A band-filling lower bound for the Hubbard model on the tetragonal lattice of chains at n = 5/6

Spin-½ electrons move on an infinite three-dimensional lattice. The bond vectors, in the lattice basis, are of two types:
  α (chains): (1,0,0), with t = 1
  β (between chains): (0,1,0), (0,0,1), with t = 0.5
Each site has six bonds.

  H = −Σ_bonds t T_ij + Σ_sites U d_i,

with T_ij = Σ_σ (c†_iσ c_jσ + h.c.), n_i = n_i↑ + n_i↓ and d_i = n_i↑ n_i↓. Here U = 6. There are n = 5/6 electrons per site, and e is the ground-state energy per site. How well does Pauli's principle for the Hubbard operators bound e?

Bounds are rounded outwards (lower ones down, upper ones up). Gaps and percentages come from the printed numbers.

All sites are equivalent, so a ground state averaged over lattice symmetries and spin rotations has ⟨n_iσ⟩ = 5/12. Split c_σ into ξ_σ = c_σ(1 − n_−σ) and η_σ = c_σ n_−σ. Their mean anticommutators are 7/12 and 5/12, with no cross term. On a site Σ_σ η†η = 2d and ξ†η = 0, so for any μ and λ, H − μN is a quadratic form in (ξ, η). Each level ε of the hopping matrix gives it the block [[ε − μ, ε − λ], [ε − λ, ε − μ + 3]]. Since 0 ≤ A†A ≤ {A, A†} for any sum A of these operators, the matching block of occupations lies between 0 and diag(7/12, 5/12). Its least energy f is the sum of the negative eigenvalues of that diagonal matrix times the form's block. They solve E² − τE + D = 0, with τ the product's trace and D its determinant. With both spins,
  e ≥ (5/6)μ + 2 avg f(ε),
where avg is the mean over the levels.

The band is ε = −2 cos k₁ − cos k₂ − cos k₃. Let w sum the products of t over the walks of j steps from the origin to each site. By j:
    1: 1 on (−1,0,0), (1,0,0); 0.5 on (0,−1,0), (0,0,−1), (0,0,1), (0,1,0). Σw² = 3.
    2: 3 on (0,0,0); 1 on (−2,0,0), (−1,−1,0), (−1,0,−1), (−1,0,1), (−1,1,0), (1,−1,0), (1,0,−1), (1,0,1), (1,1,0), (2,0,0); 0.5 on (0,−1,−1), (0,−1,1), (0,1,−1), (0,1,1); 0.25 on (0,−2,0), (0,0,−2), (0,0,2), (0,2,0). Σw² = 20.25.
    3: 6 on (−1,0,0), (1,0,0); 4.125 on 4 sites; 1.5 on 16 sites; 1 on (−3,0,0), (3,0,0); 0.75 on 8 sites; 0.375 on 8 sites; 0.125 on 4 sites. Σw² = 183.75.
    4: 20.25 on (0,0,0); 10.5 on 8 sites; 10 on (−2,0,0), (2,0,0); 7.5 on 4 sites; 4 on 4 sites; 3 on 8 sites; 2 on 8 sites; 1.5 on 24 sites; 1 on (−4,0,0), (4,0,0); 0.5 on 8 sites; 0.375 on 4 sites; 0.25 on 8 sites; 0.0625 on 4 sites. Σw² ≈ 1944.1.
    5: 51.25 on (−1,0,0), (1,0,0); 40.625 on 4 sites; 22.5 on 8 sites; 21.25 on 8 sites; 15 on (−3,0,0), (3,0,0); 12.5 on 8 sites; 9.0625 on 8 sites; 5 on 8 sites; 3.75 on 16 sites; 3.28125 on 4 sites; 2.5 on 16 sites; 1.875 on 8 sites; 1.25 on 24 sites; 1 on (−5,0,0), (5,0,0); 0.3125 on 16 sites; 0.15625 on 8 sites; 0.03125 on 4 sites. Σw² ≈ 22512.
The moment M_j = avg ε^j is (−1)^j w at the start, and M_2j = Σw². So M_2 = 3, M_4 = 20.25, M_6 = 183.75 and M_8 ≈ 1944.1, and odd ones vanish. Numbers marked ≈ are rounded from exact fractions, which the later steps use.

A site's |t| add up to 4, so x = ε/4 lies in [−1, 1], and any polynomial p(x) ≤ f there gives a bound. It suffices that p ≤ 0, p ≤ τ and p² − τp + D ≥ 0, which exact root isolation confirms. The mean of x^j is M_j/4^j, shown rounded where it is long.
  μ = 0.4, λ = −0.6: τ = ε + 0.85, D = (35/144)ε − 49/144, p = −1.986x² + 1.638x − 0.338, and 1/3 + 2(−0.338 − 1.986 × 0.1875) gives e ≥ −1.0875.
  μ = 0.4, λ = −0.6: τ = ε + 0.85, D = (35/144)ε − 49/144, p = 0.781x⁴ + 0.151x³ − 2.222x² + 1.61x − 0.321, and 1/3 + 2(−0.321 − 2.222 × 0.1875 + 0.781 × 81/1024) gives e ≥ −1.0184.
  μ = 0.3, λ = −0.6: τ = ε + 0.95, D = (7/24)ε − 0.284375, p = −1.153x⁶ − 0.164x⁵ + 2.332x⁴ + 0.39x³ − 2.756x² + 1.506x − 0.24, and 0.25 + 2(−0.24 − 2.756 × 0.1875 + 2.332 × 81/1024 − 1.153 × 0.044861) gives e ≥ −0.9981.
For the last, with each entry rounded from its exact value:
ε | τ | D | roots | f | p
−4 | −3.050 | −1.451 | −3.468, 0.418 | −3.468 | −3.549
−3 | −2.050 | −1.159 | −2.512, 0.462 | −2.512 | −2.513
−2 | −1.050 | −0.868 | −1.594, 0.544 | −1.594 | −1.598
−1 | −0.050 | −0.576 | −0.784, 0.734 | −0.784 | −0.786
0 | 0.950 | −0.284 | −0.239, 1.189 | −0.239 | −0.240
1 | 1.950 | 0.007 | 0.004, 1.946 | 0 | −0.021
2 | 2.950 | 0.299 | 0.105, 2.845 | 0 | −0.005
3 | 3.950 | 0.591 | 0.156, 3.794 | 0 | −0.002
4 | 4.950 | 0.882 | 0.185, 4.765 | 0 | −0.085

Upper bounds come from trial states. Uncorrelated sites, filled at random so as to minimize just the on-site terms, have energy 0. A Hartree–Fock state in a tripled cell (local spins up to 0.35, hardly any net spin) gives e ≤ −0.5900. Separate rods holding 2/3 of the bonds, in matrix-product states of bond dimension 120, give e ≤ −0.6445. A gap is the distance from a lower bound to −0.6445, relative to the energy 0.6445 gained over the uncorrelated sites.

Higher degrees use longer walks:
highest degree allowed | μ | λ | lower bound | gap | seconds
2 | 0.4 | −0.6 | −1.0875 | 69% | 0.2
4 | 0.4 | −0.6 | −1.0184 | 58% | 0.2
6 | 0.3 | −0.6 | −0.9981 | 55% | 0.2
8 | 0.33 | −0.62 | −0.9937 | 54% | 0.3
12 | 0.38 | −0.65 | −0.9916 | 54% | 0.4
16 | 0.35 | −0.65 | −0.9891 | 53% | 0.5
24 | 0.35 | −0.64 | −0.9881 | 53% | 0.9

Bounding the two parts of H separately gives −1.4208 for the free band (at degree 24) and 0 for the on-site term, a gap of 120%. The table's last row closes 56% of that. With λ = μ, so that no multiple of ξ†η = 0 is added to H − μ Σ c†c, degree 24 gives −1.1757 in place of −0.9881.

Anderson's bound instead spreads one cell of H − μN over equivalent terms of an operator h on the sites 011 101 110 111 112 211, numbered from 1, and takes its lowest level over all particle numbers. Sites are named by position, so 100 is the site at (1,0,0). The best weights, at μ = 1.37, round to
  h = −(T_14 + T_46)/2 − (T_24 + T_34 + T_45)/3 + 1.05(d_1 + d_6)/2 + 0.14(d_2 + d_3 + d_5)/3 + 4.81 d_4 − 0.17(n_1 + n_6)/2 − 0.02(n_2 + n_3 + n_5)/3 − 1.18 n_4.
With 0, 1, 2, … electrons the lowest levels are about 0.00, −1.69, −2.313, −2.332, −2.340, −2.340, −2.339, −2.301, −2.26, −2.10, −1.72, −0.60, 3.26. The proved minimum gives e ≥ −2.3401 + 1.37 × 5/6 ≥ −1.1985. A separate certificate, not shown, has less rounded coefficients, and its own minimum over all particle numbers gives −1.1979.
Below, U varies, and new upper bounds are from mean-field states.
U | separate parts | degree 24 | cluster | upper bound
1.5 | −1.4208 | −1.2255 | −1.5749 | −1.1465
3 | −1.4208 | −1.1130 | −1.4117 | −0.8861
6 | −1.4208 | −0.9881 | −1.1979 | −0.6445
12 | −1.4208 | −0.8793 | −0.9982 | −0.4319
24 | −1.4208 | −0.8041 | −0.8600 | −0.4267
The cluster never beats the degree-24 bound here.

Result: −0.9881 ≤ e ≤ −0.6445, a gap of 53%. The lower bound comes from band filling at degree 24, by a separate certificate that is not shown. The best mean-field energy found, −0.5900, is too high by 0.0545 to 0.3981.